Order of two Bloch levels at k = (1/2, 0, 0) in a monoclinic lattice with space group P2

A particle in the infinite continuum has H = −∇² + V, with

V = −0.5 C₁ + 0.3 C₂ + 0.4 C₃ − 0.2 C₄
C₁ = cos y
C₂ = sin y
C₃ = cos x
C₄ = cos(x − z) sin y

The coordinates are the phases bᵢ·r of the cell's reciprocal basis, so ∇² = ∂x² + 0.5∂x∂z + 0.75∂y² + 2∂z², with energies in units of ħ²b₁²/2m. Reciprocal vectors G = (h, j, l) have integer entries, and |G|² = h² + 0.5hl + 0.75j² + 2l².

At Bloch vector k = (1/2, 0, 0), sector A is odd under (x, y, z) → (−x, y, −z). Sector B is even under (−x, y, −z). Bound their lowest levels, E_A and E_B, and Δ = E_B − E_A.

Bounds are rounded outwards (lower ones down, upper ones up). Percentages and bounds on Δ come from the printed numbers.

Term by term V ≥ −(0.5×1 + 0.3×1 + 0.4×1 + 0.2×1) = −1.4, and subdividing the cell proves V ≥ v = −1.11.

Sector A has symmetrized waves of kinetic energy 0.25, 1, 1, …, of which eleven are needed.

function | kinetic energy t | mean square
f₁ = sin(x/2) | 0.25 | 1/2
f₂ = sin(x/2) sin y | 1 | 1/4
f₃ = sin(x/2) cos y | 1 | 1/4
f₄ = sin(3x/2) | 2.25 | 1/2
f₅ = sin(x/2 − z) sin y | 2.75 | 1/4
f₆ = sin(3x/2) cos y | 3 | 1/4
f₇ = sin(x/2) sin 2y | 3.25 | 1/4
f₈ = sin(x/2) cos 2y | 3.25 | 1/4
f₉ = sin(3x/2 − z) sin y | 4.25 | 1/4
f₁₀ = sin(x/2 − z) sin 2y | 5 | 1/4
f₁₁ = sin(3x/2 − z) sin 2y | 6.5 | 1/4

C₁f₁ = f₃
C₂f₁ = f₂
C₃f₁ = −(1/2) f₁ + (1/2) f₄
C₄f₁ = −(1/2) f₅ + (1/2) f₉
Vf₁ = −0.2 f₁ + 0.3 f₂ − 0.5 f₃ + 0.2 f₄ + 0.1 f₅ − 0.1 f₉
C₁f₃ = (1/2) f₁ + (1/2) f₈
C₂f₃ = (1/2) f₇
C₃f₃ = −(1/2) f₃ + (1/2) f₆
C₄f₃ = −(1/4) f₁₀ + (1/4) f₁₁
Vf₃ = −0.25 f₁ − 0.2 f₃ + 0.2 f₆ + 0.15 f₇ − 0.25 f₈ + 0.05 f₁₀ − 0.05 f₁₁

So f₁ has energy θ = 0.25 − 0.2 = 0.05, and squared couplings (after normalization) w₂ = 0.3²/2 = 0.045, w₃ = 0.5²/2 = 0.125, w₄ = 0.2² = 0.04, w₅ = 0.1²/2 = 0.005 and w₉ = 0.1²/2 = 0.005. Orthogonal to f₁ and f₃, H ≥ t + v ≥ 1 − 1.11 = −0.11. So E = −0.317 is a lower bound if the Schur complement of H − E on f₁ and f₃ is nonnegative. Each other function lowers that by at most the product of its couplings over t + v − E, which leaves 1/2 × [[a, b], [b, c]], with
a = 0.367 − 0.045/0.207 − 0.04/1.457 − 0.005/1.957 − 0.005/3.457 ≥ 0.1181
c = 0.5585 − 0.02/2.207 − 0.0425/2.457 − 0.00125/4.207 − 0.00125/5.707 ≥ 0.5316
b = −0.25
As a > 0 and ac ≥ b², E_A ≥ −0.317. From above, f₁ + u f₃ has energy (0.05 − 0.5 u + 0.4 u²)/(1 + 0.5 u²), and u = 0.56 gives E_A ≤ −0.090.

Sector B starts at t = 0.25, 1, 1, …, of which eleven are needed.

function | t | mean square
g₁ = cos(x/2) | 0.25 | 1/2
g₂ = cos(x/2) cos y | 1 | 1/4
g₃ = cos(x/2) sin y | 1 | 1/4
g₄ = cos(3x/2) | 2.25 | 1/2
g₅ = cos(x/2 − z) sin y | 2.75 | 1/4
g₆ = cos(3x/2) cos y | 3 | 1/4
g₇ = cos(x/2) cos 2y | 3.25 | 1/4
g₈ = cos(x/2) sin 2y | 3.25 | 1/4
g₉ = cos(3x/2 − z) sin y | 4.25 | 1/4
g₁₀ = cos(x/2 − z) sin 2y | 5 | 1/4
g₁₁ = cos(3x/2 − z) sin 2y | 6.5 | 1/4

C₁g₁ = g₂
C₂g₁ = g₃
C₃g₁ = (1/2) g₁ + (1/2) g₄
C₄g₁ = (1/2) g₅ + (1/2) g₉
Vg₁ = 0.2 g₁ − 0.5 g₂ + 0.3 g₃ + 0.2 g₄ − 0.1 g₅ − 0.1 g₉
C₁g₂ = (1/2) g₁ + (1/2) g₇
C₂g₂ = (1/2) g₈
C₃g₂ = (1/2) g₂ + (1/2) g₆
C₄g₂ = (1/4) g₁₀ + (1/4) g₁₁
Vg₂ = −0.25 g₁ + 0.2 g₂ + 0.2 g₆ − 0.25 g₇ + 0.15 g₈ − 0.05 g₁₀ − 0.05 g₁₁

Here θ = 0.25 + 0.2 = 0.45, and w₂ = 0.5²/2 = 0.125, w₃ = 0.3²/2 = 0.045, w₄ = 0.2² = 0.04, w₅ = 0.1²/2 = 0.005 and w₉ = 0.1²/2 = 0.005. Keeping g₁ and g₂, with E = −0.197 below 1 − 1.11:
a = 0.647 − 0.045/0.087 − 0.04/1.337 − 0.005/1.837 − 0.005/3.337 ≥ 0.0956
c = 0.6985 − 0.02/2.087 − 0.0425/2.337 − 0.00125/4.087 − 0.00125/5.587 ≥ 0.6702
b = −0.25
As a > 0 and ac ≥ b², E_B ≥ −0.197. From above, g₁ + u g₂ has energy (0.45 − 0.5 u + 0.6 u²)/(1 + 0.5 u²), and u = 0.56 gives E_B ≤ 0.310.

So far −0.107 ≤ Δ ≤ 0.627, which leaves the order open. Now let P project on a sector's n functions of least kinetic energy, listed above or not. Ritz's upper bound ignores the rest. Schur's lower bound keeps the couplings to them, but lowers V to −1.11 among them. Aronszajn's lowers W = V + 1.11 ≥ 0 to WP(PWP)⁻¹PW, and also bounds the second level, which Temple's inequality needs.

sector | n | Ritz (upper) | Schur | Aronszajn | Temple | (upper − best lower)/splitting | time
A | 1 | 0.05 | −0.47 | −0.36 | no bound | 104% | 5 ms
A | 3 | −0.132 | −0.172 | −0.169 | −0.209 | 9.3% | 5 ms
A | 8 | −0.147 | −0.163 | −0.161 | −0.186 | 3.5% | 5 ms
A | 20 | −0.15767 | −0.15797 | −0.15796 | −0.15943 | 0.073% | 7 ms
A | 45 | −0.1579187 | −0.1579217 | −0.1579216 | −0.1579489 | 0.00073% | 11 ms
B | 1 | 0.45 | −0.34 | −0.24 | no bound | 174% | 6 ms
B | 3 | 0.268 | 0.215 | 0.218 | 0.163 | 13% | 6 ms
B | 8 | 0.249 | 0.230 | 0.232 | 0.209 | 4.3% | 5 ms
B | 20 | 0.23837 | 0.23800 | 0.23802 | 0.23645 | 0.088% | 7 ms
B | 45 | 0.2380735 | 0.2380700 | 0.2380701 | 0.2380399 | 0.00086% | 10 ms

Hence 0.3959888 ≤ Δ ≤ 0.3959951, and A is lower. Among all the levels at this k (uncertified), E_A is band 1 and E_B is band 2.

First-order perturbation theory gives Δ = 0.4. Second order gives 0.05 − 0.17/0.75 − 0.04/2 − 0.005/2.5 − 0.005/4 ≈ −0.200 for A, which is provably too low, by about 11% of |Δ|. For B it gives 0.45 − 0.17/0.75 − 0.04/2 − 0.005/2.5 − 0.005/4 ≈ 0.200, which is provably too low, by about 9.6% of |Δ|.

Against E_A ≈ −0.15792, at n = 8 the Ritz value, −0.14795, is 0.00997 too high and the Schur bound, −0.16237, is 0.00445 too low. The omitted part of the state has mean kinetic energy 3.3 and mean potential −0.2 (uncertified), where the bound assumes −1.11. Giving every omitted function the least of their kinetic energies, 3, makes the Schur bound −0.16447, which multiplies its error by 1.5. Using the floor −1.4 instead makes the Schur bound −0.16460, which multiplies its error by 1.5.